Ground state of a quantum tree with six Dirichlet ends

The wires are DE, FH, FO, JO of length 1; AB, BC, BD, CF, EG, FI, GJ, JK, CO, DO, EO, GO of length 2. On each, the Hamiltonian is −d²/dx². At an end marked O, ψ = 0. At the vertices A to K, ψ is continuous and its outgoing slopes add up to zero. Bound the lowest level λ₁.

Bounds are rounded outwards (lower ones down, upper ones up), and the tabulated energies are rounded up. Gaps come from the printed bounds.

The total length is 28, and cutting AB, FH, FI or JK would isolate a part from O, so rearrangement onto an interval with one free end gives λ₁ ≥ π²/3136 ≥ 0.00314.

The torsion function w solves −w″ = 1. Its vertex values, named after the vertices, obey Σ(own − neighbour's)/ℓ = Σℓ/2, summed over a vertex's wires, of lengths ℓ:

A − B = 2
−A + 3B − C − D = 6
−B + 3C − F = 6
−B + 4D − 2E = 5
−2D + 4E − G = 5
−C + 6F − 2H − I = 6
−E + 3G − J = 6
−2F + 2H = 1
−F + I = 2
−G + 4J − K = 5
−J + K = 2

So (A, B, C, D, E, F, G, H, I, J, K) = (5782, 4922, 3297, 3107, 2678, 2389, 2348, 2604, 3249, 1786, 2646)/430.

wire | ℓ | w, with x from the first end | maximum | ∫w | ∫w²
AB | 2 | 2891/215 − x²/2 | 13.447 at A | 25.560 | 327.36
BC | 2 | 2461/215 − 153x/172 − x²/2 | 11.45 at B | 19.781 | 198.06
BD | 2 | 2461/215 − 191x/172 − x²/2 | 11.45 at B | 19.339 | 190.01
CF | 2 | 3297/430 − 12x/215 − x²/2 | 7.667 at C | 13.890 | 97.25
DE | 1 | 3107/430 − 107x/215 − x²/2 | 7.226 at D | 6.810 | 46.46
EG | 2 | 1339/215 + 53x/86 − x²/2 | 6.418 at x = 53/86 | 12.355 | 76.47
FH | 1 | 2389/430 + x − x²/2 | 6.056 at H | 5.889 | 34.70
FI | 2 | 2389/430 + 2x − x²/2 | 7.556 at I | 13.778 | 95.63
GJ | 2 | 1174/215 + 149x/430 − x²/2 | 5.521 at x = 149/430 | 10.281 | 53.17
JK | 2 | 893/215 + 2x − x²/2 | 6.153 at K | 10.974 | 60.92
CO | 2 | 3297/430 − 2437x/860 − x²/2 | 7.667 at C | 8.334 | 44.57
DO | 2 | 3107/430 − 2247x/860 − x²/2 | 7.226 at D | 7.892 | 39.89
EO | 2 | 1339/215 − 909x/430 − x²/2 | 6.228 at E | 6.895 | 30.28
FO | 1 | 2389/430 − 1087x/215 − x²/2 | 5.556 at F | 2.861 | 10.76
GO | 2 | 1174/215 − 372x/215 − x²/2 | 5.460 at G | 6.127 | 23.78
JO | 1 | 893/215 − 1571x/430 − x²/2 | 4.153 at J | 2.160 | 6.10

For a positive function, the least value of −w″/w is a lower bound (Barta), so λ₁ ≥ 1/max w ≥ 0.07436. As a trial state, w gives λ₁ ≤ ∫w/∫w² ≈ 172.93/1335.4, at most 0.1295.

Grounding one more vertex (ψ = 0 there) gives a lowest level of at most λ₂. The new torsion function peaks at 6.819 for A, 49/8 for B, 8.813 for C, 9 for D, 123/11 for E, 12.05 for F, 395/31 for G, 12.78 for H, 12.91 for I, 543/41 for J and 147/11 for K. With B grounded it has A = 2, C = 27/8, D = 275/84, E = 85/21, F = 33/8, G = 65/14, H = 37/8, I = 49/8, J = 163/42, K = 247/42 and peaks at I, so Barta gives λ₂ ≥ 0.163.

The energy of w is 172.93/1335.4 ≈ 0.1295, and its variance is 28/1335.4 − 0.1295² ≈ 0.00420. Temple's bound is 0.1295 − 0.00420/(0.163 − 0.1295), so λ₁ ≥ 0.0041, no better than Barta's 0.07436. Each further step solves −v″ = w and replaces w by v. The table gives its energy and variance, and Temple's bound both with λ₂ ≥ 0.163 and with λ₂ ≥ 0.231, which an exact count of levels proves.

step | upper | variance | lower, with 0.163 | with 0.231 | smaller gap/upper | time so far
1 | 0.1295 | 0.00420 | 0.0041 | 0.0881 | 32% | <1 ms
2 | 0.11852 | 0.000397 | 0.1095 | 0.1149 | 3.1% | 2 ms
3 | 0.116262 | 8.3×10⁻⁵ | 0.11448 | 0.11553 | 0.63% | 4 ms
4 | 0.11578 | 1.8×10⁻⁵ | 0.11539 | 0.11562 | 0.14% | 7 ms

With the bound on λ₂ at 2.00 times the last energy, this converges slowly. On a wire of length ℓ, a solution of energy k² is fixed by its end values, which allows an exact count. The number of levels below k² is Σ⌊kℓ/π⌋ plus the number of negative Gaussian pivots of the vertex matrix with diagonal Σ cot kℓ and off-diagonals −1/sin kℓ.

Here every kℓ is below π, so only the pivots count.

k | pivots, A to K | count
0.34 | 1.24, 1.66, 2.19, 2.73, 2.00, 5.79, 2.29, 1.17, 0.103, 2.16, 0.063 | 0
0.3401 | 1.24, 1.66, 2.19, 2.72, 2.00, 5.78, 2.28, 1.16, 0.096, 1.97, −0.047 | 1

The count alone gives 0.115600 ≤ λ₁ ≤ 0.115669. The iteration's best lower bound is sharper, so in all 0.11562 ≤ λ₁ ≤ 0.115669.